A conformal image of the disc, of degree 6

The region is the image of |z| < 1 under f = z + 3z²/8 + z³/4 + z⁴/8 + z⁵/10 + z⁶/12. Bound the lowest eigenvalue λ of the continuum −∇² with a hard wall.

Bounds are rounded outwards (lower ones down, upper ones up). Gaps and percentages come from the printed bounds.

Here f′ = 1 + 3z/4 + 3z²/4 + z³/2 + z⁴/2 + z⁵/2. As (1 − z)f′ = 1 − z/4 − z³/4 − z⁶/2 has a positive real part, f is close-to-convex and so one-to-one (Kaplan). Pulled back to the disc, with z = r exp(iθ), the problem is −∇²ψ = λ|f′|²ψ. The area is π(1 + 9/32 + 3/16 + 1/16 + 1/20 + 1/24) ≤ 1.62292π, so with j = 2.4048255…, Faber–Krahn gives λ ≥ j²/1.62292 ≥ 3.563. The trial state 1 − r² gives λ ≤ 1/(1/6 + 3/128 + 3/320 + 1/480 + 1/840 + 1/1344) ≤ 4.915. The torsion function solves −∇²w₁ = |f′|² term by term:

source | term of w₁ | ∫source×w₁/π
1 | (1 − r²)/4 | 299/1792
9r²/16 | 9(1 − r⁴)/256 | 0.032619
9r⁴/16 | (1 − r⁶)/64 | 0.016749
r⁶/4 | (1 − r⁸)/256 | 0.004550
r⁸/4 | (1 − r¹⁰)/400 | 0.003075
r¹⁰/4 | (1 − r¹²)/576 | 0.002220
3r/2 × cos θ | 3(r − r³)/16 × cos θ | 0.038421
9r³/8 × cos θ | 3(r − r⁵)/64 × cos θ | 107/7168
3r⁵/4 × cos θ | (r − r⁷)/64 × cos θ | 0.006118
r⁷/2 × cos θ | (r − r⁹)/160 × cos θ | 0.002768
r⁹/2 × cos θ | (r − r¹¹)/240 × cos θ | 0.002004
3r²/2 × cos 2θ | (r² − r⁴)/8 × cos 2θ | 67/5376
3r⁴/4 × cos 2θ | 3(r² − r⁶)/128 × cos 2θ | 0.003823
3r⁶/4 × cos 2θ | (r² − r⁸)/80 × cos 2θ | 0.002590
r⁸/2 × cos 2θ | (r² − r¹⁰)/192 × cos 2θ | 0.001249
r³ × cos 3θ | (r³ − r⁵)/16 × cos 3θ | 13/4480
3r⁵/4 × cos 3θ | 3(r³ − r⁷)/160 × cos 3θ | 0.001476
3r⁷/4 × cos 3θ | (r³ − r⁹)/96 × cos 3θ | 0.001068
r⁴ × cos 4θ | (r⁴ − r⁶)/20 × cos 4θ | 0.001280
3r⁶/4 × cos 4θ | (r⁴ − r⁸)/64 × cos 4θ | 0.000691
r⁵ × cos 5θ | (r⁵ − r⁷)/24 × cos 5θ | 1/2016

The last column adds up to m₁ ≤ 0.31835. The disc with the same torsional rigidity πm₁ has a lower level (Kohler-Jobin), so λ ≥ j²/√(8m₁) ≥ 3.6238. Iterate −∇²wₙ₊₁ = |f′|²wₙ exactly, with mₙ = ∫|f′|²wₙ/π and m₀ = area/π. Then wₙ has the energy m₂ₙ₋₁/m₂ₙ, an upper bound, and the variance m₂ₙ₋₂/m₂ₙ − (m₂ₙ₋₁/m₂ₙ)². From below, Payne–Rayner's (∫ψ)² ≥ (4π/λ)∫ψ² gives λ²ⁿ⁺¹ ≥ 4/m₂ₙ, and Temple can use λ₂ ≥ 7.12, twice Faber–Krahn's bound (Krahn–Szegő).

n | m₂ₙ₋₁ | m₂ₙ | variance | Payne–Rayner | Temple | upper | Temple's gap/upper | time so far
1 | 0.3183406 | 0.08382417 | 4.938 | 3.6271 | 2.311 | 3.798 | 39% | 3 ms
2 | 0.02279211 | 0.006230271 | 0.071 | 3.6434 | 3.637 | 3.6583 | 0.58% | 20 ms
3 | 0.001704746 | 0.0004665486 | 0.0026 | 3.6465 | 3.65320 | 3.65396 | 0.021% | 70 ms

The best mixtures of the first two, three and four iterates put λ in [3.6446, 3.6546], [3.653737, 3.653775] and [3.653769, 3.653771]. Against the last upper bound, Faber–Krahn is 2.5% too low, and Kohler-Jobin 0.82%.